Weighted clusters for the spin-1/2 Heisenberg model on a modulated square-octagon lattice, J = (1, 0.4, 0.3, 0.8)

Spins 1/2 sit on an infinite square-octagon lattice with a periodic pattern of couplings. Its 2D cell has four sites (A1, A2, B, C), and C(−1,0) is C shifted by (−1,0) cells. Each cell's six bonds form four symmetry classes:
class 1, J₁ = 1: A1–B, A2–B (making three-site paths)
class 2, J₂ = 0.4: B–C(−1,0) (making dimers)
class 3, J₃ = 0.3: A1–C, A2–C (making three-site paths)
class 4, J₄ = 0.8: A1–A2(0,1) (making dimers)
H = Σ J Sᵢ·Sⱼ counts each bond once, with ħ = 1. Bound the ground-state energy per site, e.

Bounds are rounded outwards (lower ones down, upper ones up). Unless stated otherwise, gaps and percentages come from the printed numbers.

Let c₁, c₂, c₃, c₄ be the means of ⟨S·S⟩ over each class. Then e = 0.5 c₁ + 0.1 c₂ + 0.15 c₃ + 0.2 c₄. Adding angular momenta shows c₁ + c₄ ≥ −1 on a two-arm star (A1, B, A2(0,1)), 2c₁ ≥ −1 on a two-arm star (B, A1, A2), c₁ + c₃ + c₄ ≥ −5/4 on a three-arm star (A1, B, C, A2(0,1)) and 2c₁ + c₂ ≥ −5/4 on a three-arm star (B, A1, A2, C(−1,0)). Multiplying by 0.05, 0.05, 0.15 and 0.1 and summing gives e ≥ −0.4125.

Any state bounds e from above. These repeat a unit along the given cell vectors, perhaps with commuting or disjoint gates on top, so that interval arithmetic can evaluate them on the infinite lattice.
optimized unit | repeated by | e ≤
eight unentangled spins | (1,1) (1,−1) | −0.2375 + 10⁻⁶
eight spins with 12 commuting gates exp(−iθSᶻSᶻ), one a bond, in local axes | (1,1) (1,−1) | −0.3427
one 16-site cluster | (2,−2) (1,1) | −0.3510
one 16-site cluster joined by four 4-site gates | (2,−2) (1,1) | −0.3604

For Anderson's cluster bound, spread one cell's total couplings, 2 for c₁, 0.4 for c₂, 0.6 for c₃ and 0.8 for c₄, over the matching terms in a cluster, to make an operator W. Averaged over its symmetry copies, ⟨W⟩ = 4e in the ground state, so e ≥ λ/4 for its lowest eigenvalue λ. The weights can be tuned, and other terms added with weights that cancel over equivalent places, since neither changes that average. These are five of 46 clusters tried with tuned weights, each the best trade-off of bound and simplicity in its size range, except V, picked as a weaker contrast:
I, B with its three neighbours and three further sites: B, C(−1,0), A1, A2, C, A1(0,−1), A2(0,1)
II, B with its three neighbours and five further sites: B, C(−1,0), A1, A2, C, A1(−1,0), A2(−1,0), A1(0,−1), A2(0,1)
III, A1 with its three neighbours and seven further sites: A1, A2(0,1), B, C, A2, B(0,1), B(1,0), C(−1,0), C(0,1), A1(0,1), B(1,1)
IV, A1 with its three neighbours and nine further sites: A1, A2(0,1), B, C, A2, B(0,1), B(1,0), C(−1,0), C(0,1), A1(0,1), B(1,1), C(−1,1), A1(0,−1)
V, a class-2 bond with its four neighbours and seven further sites: B, C(−1,0), A1(−1,0), A2(−1,0), B(−1,0), A1, A2, A1(−1,−1), A2(−1,1), A1(0,−1), A2(0,1), C(0,1), C(0,−1)

The table has certified lower bounds on e, with the number of free weights in brackets. The gap is from a row's best bound to the best trial state's energy, relative to that energy's magnitude, 0.3604.
cluster | sites | bonds by class | equal weights | tuned weights | added pair terms | added four-site terms | gap | seconds
I | 7 | 2+1+2+2 | −0.3875 | none free | none free | none free | 7.5% | <0.1
II | 9 | 2+1+4+2 | −0.3886 | −0.3835 (1) | −0.3833 (2) | none free | 6.4% | <0.1
III | 11 | 4+3+4+1 | −0.4221 | −0.3798 (8) | −0.3754 (27) | not run | 4.2% | 0.5
IV | 13 | 4+4+4+2 | −0.3972 | −0.3764 (10) | −0.3718 (44) | not run | 3.2% | 5
V | 13 | 4+1+4+4 | −0.3977 | −0.3854 (3) | −0.3800 (10) | not run | 5.4% | 1
On IV, tuned weights close 57% of the gap from −0.3972 and added pair terms 13%. The 11 sites of III beat the 13 of V by 0.0046.

Number the sites of IV from 1 to 13. Each row's terms share its weight evenly.
for | terms | equal weight | mean in a ground state of that W | tuned weight
c₁ | 1–3 | 0.5 | −0.503 | 0.71
c₁ | 2–6 | 0.5 | −0.411 | 0.63
c₁ | 3–5 | 0.5 | −0.349 | 0.4
c₁ | 6–10 | 0.5 | −0.546 | 0.26
c₂ | 3–8 | 0.1 | −0.268 | 0.19
c₂ | 4–7 | 0.1 | −0.640 | 0.02
c₂ | 6–12 | 0.1 | −0.133 | 0.16
c₂ | 9–11 | 0.1 | −0.447 | 0.03
c₃ | 1–4 | 0.15 | −0.210 | 0.27
c₃ | 2–9 | 0.15 | −0.342 | 0.28
c₃ | 4–5 | 0.15 | −0.189 | 0.05
c₃ | 9–10 | 0.15 | −0.352 | 0
c₄ | 1–2 | 0.4 | −0.341 | 0.71
c₄ | 5–13 | 0.4 | −0.585 | 0.09
Equal weights let c₁ be −0.546 on 6–10 but −0.349 on the equivalent 3–5. Tuning gives these two terms the weights 0.26 and 0.40, and both means become −0.441 in a mixture of the tuned W's lowest states. For total Sᶻ = 1/2, 3/2, 5/2, 7/2, 9/2, W's lowest levels are −1.5053, −1.4986, −1.4616, −1.3607, −1.1403, and no other sector goes below the least of them. With these rounded weights, interval Cholesky factorization proves W ≥ −1.5054, so e ≥ −0.3764.

That optimum still tells apart operators that the lattice makes equivalent. Added terms equalize the sets (a), (b) and (c) in turn, each the best of up to four tried, using five of the 34 further free weights.
set | added terms | mean just before its turn | weight
(a) | S·S on 1–12 | −0.168 | 0.06
(a) | S·S on 2–8 | −0.183 | 0
(a) | S·S on 8–13 | −0.401 | −0.06
(b) | S·S on 1–11 | −0.120 | 0.03
(b) | S·S on 2–7 | −0.162 | −0.01
(b) | S·S on 7–13 | −0.429 | −0.02
(c) | S·S on 5–12 | −0.189 | 0.03
(c) | S·S on 8–10 | −0.304 | −0.03
The 14 earlier weights are now 0.79, 0.43, 0.6, 0.18, 0.24, 0.04, 0.11, 0.01, 0.29, 0.17, 0.15, −0.01, 0.6, 0.2. With this rounding, W ≥ −1.4942, so e ≥ −0.3736, a gain of 0.0028. With unrounded weights, the three steps bring 51.6%, 33.6% and 14.8% of the gain. The table's −0.3718 comes from a separate certificate, with all 44 free weights tuned to seven decimals.

The best lower bound is the table's entry for IV with added pair terms, whose certificate isn't printed. So −0.3718 ≤ e ≤ −0.3604, which is 0.1229 to 0.1343 below the unentangled state's −0.2375. Quantum Monte Carlo on 1024 sites at temperature 1/40 gives an uncertified −0.3635 ± 0.0001, 73% of the way from the lower bound to the upper.
uncertified mean | optimum of cluster IV | best trial state | difference × coefficient in e
c₁ | −0.4394 | −0.4404 | −0.0005
c₂ | −0.2825 | −0.2312 | 0.0051
c₃ | −0.3361 | −0.3164 | 0.0030
c₄ | −0.3671 | −0.3484 | 0.0037
The last column adds up to 0.0113, which differs from cluster IV's gap of 0.0114 owing to rounding.

Retuning cluster IV, without added terms, at other values of J₄ gives these bounds, beside its uncertified means:
J₄ | e ≥ | c₁ | c₂ | c₃ | c₄
0.2 | −0.3366 | −0.48 | −0.18 | −0.46 | −0.14
0.4 | −0.3458 | −0.47 | −0.22 | −0.43 | −0.23
0.6 | −0.3593 | −0.46 | −0.26 | −0.39 | −0.31
1 | −0.3963 | −0.42 | −0.32 | −0.31 | −0.42
1.2 | −0.4187 | −0.40 | −0.34 | −0.28 | −0.47
1.6 | −0.4692 | −0.36 | −0.39 | −0.23 | −0.54
Used as a trial state at another J₄, the original ground state has energy e + (0.25 c₄)(J₄ − 0.8), which can't be below that row's bound. Since e ≤ −0.3604, J₄ = 1.6 gives c₄ ≥ (−0.4692 + 0.3604)/0.2 ≥ −0.544 and J₄ = 0.2 gives c₄ ≤ (−0.3366 + 0.3604)/(−0.15) ≤ −0.158.